H at 2 bohr from a hard wall, in a magnetic field of 0.1, m = −1: a two-sided bound from Temple's inequality, and the terms that raise the lower bound

An electron moves at distance r from a nucleus of charge 1 fixed at the origin. A magnetic field of strength 0.1 is parallel to z. In the symmetric gauge, and with spin left out, it adds 0.1²/8 times the squared distance from the axis, and 0.1/2 times the angular momentum about it. A hard wall confines it to z ≥ −2. E is the lowest level with angular momentum −1 about the z axis. In atomic units
  H = −∇²/2 + V, with V = −1/r + (r² − z²)/800 − 1/20.
The task is to bound E from both sides, without a basis set. Proved bounds are rounded outwards at each step, starting from unrounded values. The window and the final percentages come from the printed energies, and a number after “at most” is rounded up.

The configurations are |z| ≤ r with z ≥ −2. The lowest state is unique and has no nodes beyond those that its symmetry forces, so it is χ times a function of r and z, where χ = x − iy. As ∇²χ = 0, ∇²(χf) = χΔf, where Δf = ∇²f + 2∇χ·∇f/χ. Then
  |∇r|² = 1, |∇z|² = 1, ∇r·∇z = z/r, Δr = 4/r, Δz = 0.

Let E₁ be the next level among states of this form, or the start of their continuum if there is none. On these states (H − E)(H − E₁) ≥ 0, as no level lies between. For a trial state with mean ⟨H⟩ < E₁ and variance σ² = ⟨H²⟩ − ⟨H⟩², that gives
  ⟨H⟩ − σ²/(E₁ − ⟨H⟩) ≤ E ≤ ⟨H⟩ (Temple's inequality).
E₁ may be replaced by a proved lower bound that is still above ⟨H⟩, but not by a variational estimate, which is too high. So first bound E₁ from below.

Leaving out the wall can only lower each level. Share the kinetic energy between K = −κ∇²/2 − 1/r and L = −η²∇²/2 + (r² − z²)/800 − 1/20, with κ + η² = 1.
Take K first. This is hydrogen-like, with levels −1/(2κn²), and among all states with this angular momentum about the axis there is one with n = 2 below those with n = 3. So its two lowest levels are at least K₀ = −1/(8κ) and K₁ = −1/(18κ).
Now take L. This is an oscillator with frequencies 0.05η across the axis and 0 along it, whose potential is lowest at −0.05. Motion along the axis is free, so the spectrum is continuous from its lowest point. So its two lowest levels are at least L₀ = 0.1η − 0.05 and L₁ = 0.1η − 0.05.
By Weyl's inequality, E₁ is at least K₁ + L₀ and at least K₀ + L₁. Scan η from 0 to 0.95 in steps of 0.05. Some of the results, including the best, are:
  η | K₁ + L₀ | K₀ + L₁
  0 | −0.1056 | −0.1750
  0.3 | −0.0811 | −0.1574
  0.6 | −0.0769 | −0.1854
  0.9 | −0.2524 | −0.6179
  0.5 | −0.0741 | −0.1667
The best is η = 0.5, which proves E₁ ≥ −0.0741.

So use E₁ ≥ −0.0741. Now take ψ = χwP exp(−S), where w = 2 + z vanishes on the wall. For any function g,
  H(χg exp(−S)) = χ(Wg + ∇S·∇g − Δg/2) exp(−S), with W = V + ΔS/2 − |∇S|²/2.
The variance is the mean square of Hψ/ψ − ⟨H⟩, the deviation of the local energy. Each round shows how much of it lies in a few regions, but chooses its term by scanning a fixed list of 17 terms for P and 3 for S, with S limited to three terms in all. A constant in a denominator is tried at two values, and the better is used. Terms are ranked by the lower bound that they give. The best term, one of the next four, the one with the lowest ⟨H⟩ and a few drawn at random are shortlisted and optimized more thoroughly, and the best of them is kept. A large variational calculation, which is no part of the proof, is done first to set the regions and the constants, to measure gains and to judge when to stop.
The tables below are only computed. Those of the shortlists use unrounded values, and leave out near-ties with the best. For each state that is kept, P is optimized again after S is rounded, and ⟨H⟩ and σ² are enclosed by quadrature with rigorous error bounds.

Start with S = 0.52r and P = 1.
Then ⟨H⟩ ≈ −0.09793 and σ² ≤ 0.00218. Temple's correction is at most 0.00218/0.0238 ≤ 0.0916, which proves −0.1896 ≤ E ≤ −0.0979.

Round 1. Of four regions, which may overlap, those with the most variance are:
  region | probability | share of σ² | mean deviation there
  r < 2.2 | 4% | 21% | −0.02
  r > 7.9 | 18% | 20% | 0.031
  z < −0.27 | 3% | 67% | −0.15
With all the parameters optimized again for each shortlisted term:
  term | its coefficient | ⟨H⟩ | σ² | lower bound
  z in P | −0.064 | −0.1006 | 0.00188 | −0.172
  r³ in P | −0.00019 | −0.0989 | 0.00191 | −0.176
  z/(2 + r) in P | −0.46 | −0.1014 | 0.00167 | −0.163
  r in P | 0.26 | −0.0992 | 0.00192 | −0.176
  z² in P | 0.0043 | −0.0976 | 0.00210 | −0.187
  z in S | 0.13 | −0.1012 | 0.00149 | −0.156
Keep z in S, although z/(2 + r) in P gives a lower ⟨H⟩. Rounded, S = 0.52r + 0.13z and P = 1.
Then ⟨H⟩ ≈ −0.10141 and σ² ≤ 0.00150. Temple's correction is at most 0.00150/0.0273 ≤ 0.0550, which proves −0.1565 ≤ E ≤ −0.1014.

Round 2. Of four regions, which may overlap, those with the most variance are:
  region | probability | share of σ² | mean deviation there
  r < 2.2 | 7% | 23% | 0.003
  r > 7.9 | 10% | 25% | 0.033
  z < −0.27 | 8% | 55% | −0.04
With all the parameters optimized again for each shortlisted term:
  term | its coefficient | ⟨H⟩ | σ² | lower bound
  z³ in P | 0.0020 | −0.10215 | 0.00134 | −0.1498
  1/(5 + r − z) in P | −1.1 | −0.10137 | 0.00144 | −0.1542
  r² − z² in S | 0.016 | −0.10492 | 4.97×10⁻⁴ | −0.1210
  z² in P | 0.027 | −0.10365 | 7.57×10⁻⁴ | −0.1293
Keep r² − z² in S. Rounded, S = 0.41r + 0.16z + 0.016(r² − z²) and P = 1.
Then ⟨H⟩ ≈ −0.10489 and σ² ≤ 4.98×10⁻⁴. Temple's correction is at most 4.98×10⁻⁴/0.0307 ≤ 0.0163, which proves −0.1212 ≤ E ≤ −0.1048.

Round 3. Of four regions, which may overlap, those with the most variance are:
  region | probability | share of σ² | mean deviation there
  r < 2.2 | 7% | 53% | −0.030
  r > 7.9 | 6% | 5% | −0.012
  z < −0.27 | 8% | 68% | −0.009
With all the parameters optimized again for each shortlisted term:
  term | its coefficient | ⟨H⟩ | σ² | lower bound
  rz in P | 0.014 | −0.10540 | 3.23×10⁻⁴ | −0.1157
  z² in P | 0.014 | −0.10526 | 3.45×10⁻⁴ | −0.1163
  z²/(10 + r) in P | 0.21 | −0.10528 | 3.44×10⁻⁴ | −0.1163
Keep rz in P. Rounded, S = 0.42r + 0.22z + 0.017(r² − z²) and P = 1 + 0.014rz.
Then ⟨H⟩ ≈ −0.10542 and σ² ≤ 3.25×10⁻⁴. Temple's correction is at most 3.25×10⁻⁴/0.0313 ≤ 0.0104, which proves −0.1159 ≤ E ≤ −0.1054.

Round 4. Of four regions, which may overlap, those with the most variance are:
  region | probability | share of σ² | mean deviation there
  r < 2.2 | 7% | 46% | −0.020
  r > 7.9 | 7% | 1% | −0.0039
  z < −0.27 | 8% | 70% | −0.005
With all the parameters optimized again for each shortlisted term:
  term | its coefficient | ⟨H⟩ | σ² | lower bound
  r³ in P | 0.0012 | −0.10546 | 2.39×10⁻⁴ | −0.1131
  r in P | no gain (meaning under about 1% of what is left to gain)
  r²z in P | 0.00074 | −0.10542 | 3.14×10⁻⁴ | −0.1155
  z²/(10 + r) in P | 0.31 | −0.10559 | 1.02×10⁻⁴ | −0.1088
Keep z²/(10 + r) in P. Rounded, S = 0.476r + 0.26z + 0.012(r² − z²) and P = 1 + 0.023rz + 0.3z²/(10 + r).
Then ⟨H⟩ ≈ −0.105589 and σ² ≤ 1.04×10⁻⁴. Temple's correction is at most 1.04×10⁻⁴/0.0314 ≤ 0.00332, which proves −0.10891 ≤ E ≤ −0.10558.

Round 5. Of four regions, which may overlap, those with the most variance are:
  region | probability | share of σ² | mean deviation there
  r < 2.2 | 7% | 31% | −0.003
  r > 7.9 | 8% | 14% | 0.001
  z < −0.27 | 8% | 72% | 0.005
With all the parameters optimized again for each shortlisted term:
  term | its coefficient | ⟨H⟩ | σ² | lower bound
  z/(10 + r) in P | 0.34 | −0.105533 | 9.73×10⁻⁵ | −0.10863
  r² in P | 0.0040 | −0.105578 | 9.40×10⁻⁵ | −0.10856
  z²/(2 + r) in P | 0.060 | −0.105585 | 9.84×10⁻⁵ | −0.10871
  z² in P | no gain
  1/(5 + r − z) in P | 0.96 | −0.105597 | 9.83×10⁻⁵ | −0.10872
  z³/r in P | −0.0088 | −0.105583 | 7.47×10⁻⁵ | −0.10796
Keep z³/r in P, although 1/(5 + r − z) in P gives a lower ⟨H⟩. Rounded, S = 0.47r + 0.25z + 0.013(r² − z²) and P = 1 + 0.022rz + 0.3z²/(10 + r) − 0.009z³/r.
Then ⟨H⟩ ≈ −0.105586 and σ² ≤ 7.56×10⁻⁵. Temple's correction is at most 7.56×10⁻⁵/0.0314 ≤ 0.00241, which proves −0.10800 ≤ E ≤ −0.10558.

Round 6. Of four regions, which may overlap, those with the most variance are:
  region | probability | share of σ² | mean deviation there
  r < 2.2 | 8% | 36% | −0.004
  r > 7.9 | 7% | 17% | −0.002
  z < −0.27 | 8% | 69% | 0.001
With all the parameters optimized again for each shortlisted term:
  term | its coefficient | ⟨H⟩ | σ² | lower bound
  r² in P | 0.0062 | −0.105551 | 5.67×10⁻⁵ | −0.10735
  rz² in P | no gain
  1/(1 + r − z) in P | 0.036 | −0.105587 | 7.10×10⁻⁵ | −0.10784
  z²/(2 + r) in P | 0.047 | −0.105562 | 7.28×10⁻⁵ | −0.10788
  z⁴ in P | 0.00019 | −0.105629 | 6.18×10⁻⁵ | −0.10759
  z/(2 + r) in P | no gain
Keep r² in P, although z⁴ in P gives a lower ⟨H⟩. Rounded, S = 0.49r + 0.27z + 0.016(r² − z²) and P = 1 + 0.031rz + 0.3z²/(10 + r) − 0.01z³/r + 0.007r².
Then ⟨H⟩ ≈ −0.105541 and σ² ≤ 5.84×10⁻⁵. Temple's correction is at most 5.84×10⁻⁵/0.0314 ≤ 0.00186, which proves −0.10741 ≤ E ≤ −0.10554.
Only six rounds were planned, so stop here.

The best of these bounds are −0.10741 ≤ E ≤ −0.10558. The window is 0.0018 wide. The large variational calculation gives E ≈ −0.10570 and E₁ ≤ −0.023 (computed). So 93% of the window lies below E, and a better bound on E₁ could cut Temple's correction by at most 62%.